How much frustration a ferromagnet on a modulated body-centred cubic lattice survives, J = (−1, −0.25, J₃)

Spins 1/2 sit on an infinite body-centred cubic lattice with a periodic pattern of couplings. Its 3D cell has six sites (A1 to A4, B1, B2), and B1(1,1,0) is B1 shifted by (1,1,0) cells. Each cell's 24 bonds form three symmetry classes:
class 1, J₁ = −1: A1–B1, A1–B1(1,1,0), A2–B2, A2–B2(1,−1,0), A3–B1, A3–B1(−1,−1,0), A4–B2(−1,0,0), A4–B2(0,−1,0) (making one-dimensional strands)
class 2, J₂ = −0.25: A1–A2, A1–A2(1,0,0), A1–A2(0,1,0), A1–A2(1,1,0), A3–A4(0,0,1), A3–A4(1,0,1), A3–A4(0,−1,1), A3–A4(1,−1,1) (making sheets)
class 3, J₃ > 0: A1–B1(1,0,0), A1–B1(0,1,0), A2–B2(1,0,0), A2–B2(0,−1,0), A3–B1(−1,0,0), A3–B1(0,−1,0), A4–B2, A4–B2(−1,−1,0) (making one-dimensional strands)
H = Σ J Sᵢ·Sⱼ counts each bond once, with ħ = 1. Bound J₃*, the largest J₃ at which the fully polarized state is a ground state.

Bounds are rounded outwards (lower ones down, upper ones up). Gaps and percentages come from the printed bounds.

Let p₁, p₂, p₃ average the singlet projector Π = 1/4 − S·S by class. A cell's energy exceeds the polarized state's by 8p₁ + 2p₂ − 8J₃p₃. Three spins obey aΠ₁₂ + bΠ₂₃ ≥ Π₁₃/(1/a + 1/b) for a, b > 0, like conductances in series. The path A1–A2(1,1,0)–A1(1,0,0)–B1(1,0,0) spans a class-3 bond. Sharing each ferromagnetic coupling among that path's symmetry copies gives 1 to its one class-1 bond and 1/8 to each of its two class-2 bonds. So J₃* ≥ 1/(1 + 2 × 8) = 1/17.

To test a magnon, tilt the spins by small angles proportional to u = 0, 4, 0, −4, 0, 5 on A1, A2, A3, A4, B1, B2, changing sign with each step along the first or second axis. A bond's Π is then proportional to (Δu)², and by class Σ(Δu)² is 4 × 1² = 4, 8 × 4² = 128 and 4 × 9² = 324. So J₃* ≤ (4 + 0.25 × 128)/324 = 1/9 < 0.112.

Each of these optimized states lies below the polarized one for J₃ over its entry, by interval arithmetic.
state | J₃* ≤
twelve unentangled spins, repeated by (1,1,0) (1,−1,0) (0,0,1), with p₃ = 0.31 | 0.120
two 12-site clusters, repeated by (2,0,0) (1,1,−1) (0,2,0), with p₃ = 0.36 | 0.120
two 12-site clusters joined by six 4-site gates, repeated by (2,0,0) (1,1,−1) (0,2,0), with p₃ = 0.42 | 0.120
A search for compact bound states of two, three or four magnons found none that beats one magnon.

Spread the coefficients of 8p₁ + 2p₂ − 8J₃p₃ over a cluster to make an operator W, perhaps with added terms whose weights cancel over equivalent places. If W ≥ 0, then summing its symmetry copies shows that no state lies below the polarized one, so J₃* ≥ J₃. Here are six of 50 clusters tried with tuned weights, each the best trade-off of bound and simplicity in its size range, except V, picked as a weaker contrast:
I, a square with one of its 20 neighbours: A1, A2, A1(−1,0,0), B1, A2(−1,0,0)
II, a class-2 bond with six of its 14 neighbours: A1, A2, B1, B2(1,0,0), A1(−1,0,0), A1(0,−1,0), A2(1,0,0), A2(0,1,0)
III, a class-2 bond with nine of its 14 neighbours: A1, A2, B1, A1(−1,−1,0), B2(1,0,0), A1(−1,0,0), A1(0,−1,0), A2(1,0,0), A2(0,1,0), B1(1,0,0), B1(0,1,0)
IV, a square with nine of its 20 neighbours: A1, A2, A1(−1,0,0), B1, A1(−1,−1,0), A2(0,1,0), A2(−1,0,0), B2, A1(0,−1,0), A2(1,0,0), B2(1,0,0), B1(0,1,0), B1(1,0,0)
V, B1 with its eight neighbours and four further sites: B1, A1, A3, A1(−1,−1,0), A3(1,1,0), A2, A4(1,0,1), B1(1,1,0), B1(−1,−1,0), A1(−1,0,0), A1(0,−1,0), A3(1,0,0), A3(0,1,0)
VI, A1 with its eight neighbours and six further sites: A1, A2, A2(1,1,0), B2(1,0,0), B1, B1(1,1,0), A3(1,1,0), A2(1,0,0), A2(0,1,0), B1(1,0,0), B1(0,1,0), A1(1,0,0), A1(−1,0,0), A1(0,1,0), A1(0,−1,0)
The table has the best J₃ at which a search by Newton's method certified each, to 0.001, with the number of free weights in brackets.
cluster | sites | equal weights | tuned weights | added pair terms | added four-site terms | gap relative to 0.112 | seconds
I | 5 | 0.039 | 0.058 (2) | 0.058 (3) | none free | 48% | 0.2
II | 8 | 0.074 | 0.085 (5) | 0.086 (8) | 0.087 (21) | 22% | 0.7
III | 11 | 0.071 | 0.090 (9) | 0.092 (19) | not run | 18% | 6
IV | 13 | 0.090 | 0.094 (21) | 0.095 (59) | not run | 15% | 67
V | 13 | 0.055 | 0.058 (2) | 0.058 (3) | not run | 48% | 3
VI | 15 | 0.057 | 0.096 (9) | 0.097 (18) | not run | 13% | 37

At J₃ = 0.096, number the sites of VI from 1 to 15 and share out these weights evenly:
Π, class 1, total 8: 2.41 over 1–5, 1–6; 2.69 over 4–8, 4–9; 0.2 over 5–7, 6–7; 2.7 over 10–12, 10–15, 11–13, 11–14
Π, class 2, total 2: 0.56 over 1–2, 1–3; 0.54 over 1–8, 1–9; 0.46 over 2–13, 2–15, 3–12, 3–14; 0.44 over 8–12, 8–15, 9–13, 9–14
Π, class 3, total −0.768: −0.23 over 1–10, 1–11; −0.32 over 2–4, 3–4; −0.218 over 5–13, 5–15, 6–12, 6–14; 0 over 7–10, 7–11
Interval Cholesky factorization proves W ≥ 0.00027 outside the polarized multiplet, where it vanishes, so J₃* ≥ 0.096.

The best lower bound is the table's entry for VI with added pair terms, whose certificate isn't printed. So 0.097 ≤ J₃* ≤ 0.112. Cluster VI closes 72% of the distance from 1/17 to 0.112. No state tried beats the single magnon's 0.112, but the bounds leave room for one.